Band minimum with Rashba spin–orbit coupling and a Zeeman term, in a rectangular lattice with plane group p2gg

A spin-½ particle in the infinite plane has H = p² + 1.5 p₁σy − 1.5 p₂σx + σz + V, where p₁ and p₂ are the components of −i∇ along ∇x and across it (on the side of ∇y), and

V = −1.5 C₁ − 0.8 C₂ − 0.8 C₃
C₁ = cos x cos y
C₂ = cos 2y
C₃ = sin 2x sin y

The coordinates are the phases bᵢ·r of the cell's reciprocal basis, so ∇² = ∂x² + 0.75∂y², with energies in units of ħ²b₁²/2m. Reciprocal vectors G = (h, j) have integer entries, and |G|² = h² + 0.75j². Bound its least energy E₁ over all Bloch vectors.

Bounds are rounded outwards (lower ones down, upper ones up), and squared distances are rounded up. Percentages come from the printed numbers.

Term by term V ≥ −(1.5×1 + 0.8×1 + 0.8×1) = −3.1, and subdividing the cell proves V ≥ v = −2.31. First bound E₀, the least energy of p² + V, whose eigenfunction is positive and so fully symmetric.

function | t = p² | mean square
f₁ = 1 | 0 | 1
f₂ = cos x cos y | 1.75 | 1/4
f₃ = cos 2y | 3 | 1/2
f₄ = cos 2x | 4 | 1/2
f₅ = sin x sin 2y | 4 | 1/4
f₆ = sin 2x sin y | 4.75 | 1/4
f₇ = cos 2x cos 2y | 7 | 1/4
f₈ = cos x cos 3y | 7.75 | 1/4
f₉ = sin 3x sin 2y | 12 | 1/4

C₁f₁ = f₂
C₂f₁ = f₃
C₃f₁ = f₆
Vf₁ = −1.5 f₂ − 0.8 f₃ − 0.8 f₆
C₁f₂ = (1/4) f₁ + (1/4) f₃ + (1/4) f₄ + (1/4) f₇
C₂f₂ = (1/2) f₂ + (1/2) f₈
C₃f₂ = (1/4) f₅ + (1/4) f₉
Vf₂ = −0.375 f₁ − 0.4 f₂ − 0.375 f₃ − 0.375 f₄ − 0.2 f₅ − 0.375 f₇ − 0.4 f₈ − 0.2 f₉

Orthogonal to f₁ and f₂, p² + V ≥ t + v ≥ 3 − 2.31 = 0.69. So E = −0.785 is a lower bound if the Schur complement of p² + V − E on f₁ and f₂ is nonnegative. Each other function lowers that by at most the product of its couplings over t + v − E, which leaves [[a, b], [b, c]], with
a = 0.785 − 0.32/1.475 − 0.16/3.225 ≥ 0.5184
c = 0.53375 − 0.0703125/1.475 − 0.0803125/2.475 − (9/256)/5.475 − 0.04/6.225 − 0.01/10.475 ≥ 0.4398
|b| = |−0.375 − 0.15/1.475| ≤ 0.4767
As a > 0 and ac ≥ b², E₀ ≥ −0.785. From above, f₁ + u f₂ has energy (−0.75 u + 0.3375 u²)/(1 + 0.25 u²), and u = 0.89 gives E₀ ≤ −0.334. More functions give −0.536 ≤ E₀ ≤ −0.535.

Without V the least energy is min [p² − √(2.25 p² + 1)] = −145/144, so E₁ ≥ −3.32. Multiplying the minimizing spinor plane wave by that eigenfunction gives E₁ ≤ E₀ − 145/144 ≤ −1.54. Completing squares, H = (p₁ + 0.75σy)² + (p₂ − 0.75σx)² − 1.125 + 1σz + V. A gauge field, even a matrix one, can't bring the kinetic energy below that of the spinor's modulus, so this diamagnetic inequality gives E₁ ≥ E₀ − 1.125 − 1 ≥ −2.67. Or give a share s of p² to the spin terms and the rest to V, and add the two parts' least energies. These rows include the best of s = 0.1, 0.2, …, 0.9:

s | spin part ≥ | lattice part ≥ | E₁ ≥
0.4 | −1.59 | −0.83 | −2.42
0.6 | −1.21 | −1.06 | −2.27
0.8 | −1.06 | −1.40 | −2.46

V's symmetries, with the spin turned to match and time reversed for each reflection, leave 1/4 of the zone, a quadrilateral with corners Γ = (0, 0), Y = (0, 1/2), X = (1/2, 0) and S = (1/2, 1/2). Keep 142 spinor waves, and use H ≥ p² − 1.5 |p| − 3.31 on the rest, with |p| ≥ |G| − max |k|, in a Schur complement at energy 0.5, to get a lower matrix. Cut the domain into cells, and let μ be the lower matrix's least eigenvalue at k, which is at most the lowest band there. For any point c, μ − |k − c|² is concave in k, so its least value at the corners bounds the whole cell. With rounded entries, eight triangles give E₁ ≥ −1.98:

corners | μ there | c | squared distance to c | least difference
Γ, (0, 1/4), (1/4, 1/4) | −1.95, −1.95, −1.95 | (0.13, 0.13) | 0.03, 0.03, 0.03 | −1.98
Γ, (1/4, 0), (1/4, 1/4) | −1.95, −1.95, −1.95 | (0.13, 0.13) | 0.03, 0.03, 0.03 | −1.98
(0, 1/4), Y, (1/4, 1/4) | −1.95, −1.94, −1.95 | (0.13, 0.35) | 0.03, 0.04, 0.03 | −1.98
(1/4, 0), X, (1/4, 1/4) | −1.95, −1.94, −1.95 | (0.36, 0.12) | 0.03, 0.04, 0.03 | −1.98
(1/4, 1/4), Y, (1/4, 1/2) | −1.95, −1.94, −1.94 | (0.14, 0.36) | 0.03, 0.04, 0.03 | −1.98
(1/4, 1/4), (1/4, 1/2), S | −1.95, −1.94, −1.94 | (0.36, 0.36) | 0.03, 0.03, 0.04 | −1.98
(1/4, 1/4), X, (1/2, 1/4) | −1.95, −1.94, −1.94 | (0.36, 0.14) | 0.03, 0.04, 0.03 | −1.98
(1/4, 1/4), (1/2, 1/4), S | −1.95, −1.94, −1.94 | (0.36, 0.36) | 0.03, 0.03, 0.04 | −1.98

Ritz's value at Γ gives E₁ ≤ −1.94813. The slack is the distance to the best upper bound, as a share of E₀ − E₁ ≈ 1.41. Now bisect the worst cell repeatedly, each half keeping its parent's bound if that is better. Here the corner values and distances aren't rounded.

method | E₁ ≥ | slack | time
diamagnetic | −2.67 | 51% | –
sharing, s = 0.6 | −2.27 | 23% | –
two triangles | −2.06 | 7.9% | 26 ms
eight triangles | −1.973 | 1.8% | 0.1 s
30 triangles | −1.9521 | 0.28% | 0.6 s
120 triangles | −1.94829 | 0.011% | 2.8 s

So −1.94829 ≤ E₁ ≤ −1.94813. The spin terms gain between 1.40 and 1.41 times what they do without V. At other couplings:

spin–orbit terms times | E₀ − E₁ | without V | a near-best k
0.5 | [1.07, 1.08] | 1.00 | (0, 0)
1 | [1.41, 1.42] | 1.01 | (0, 0)
1.5 | [2.07, 2.08] | 1.46 | (0, 0)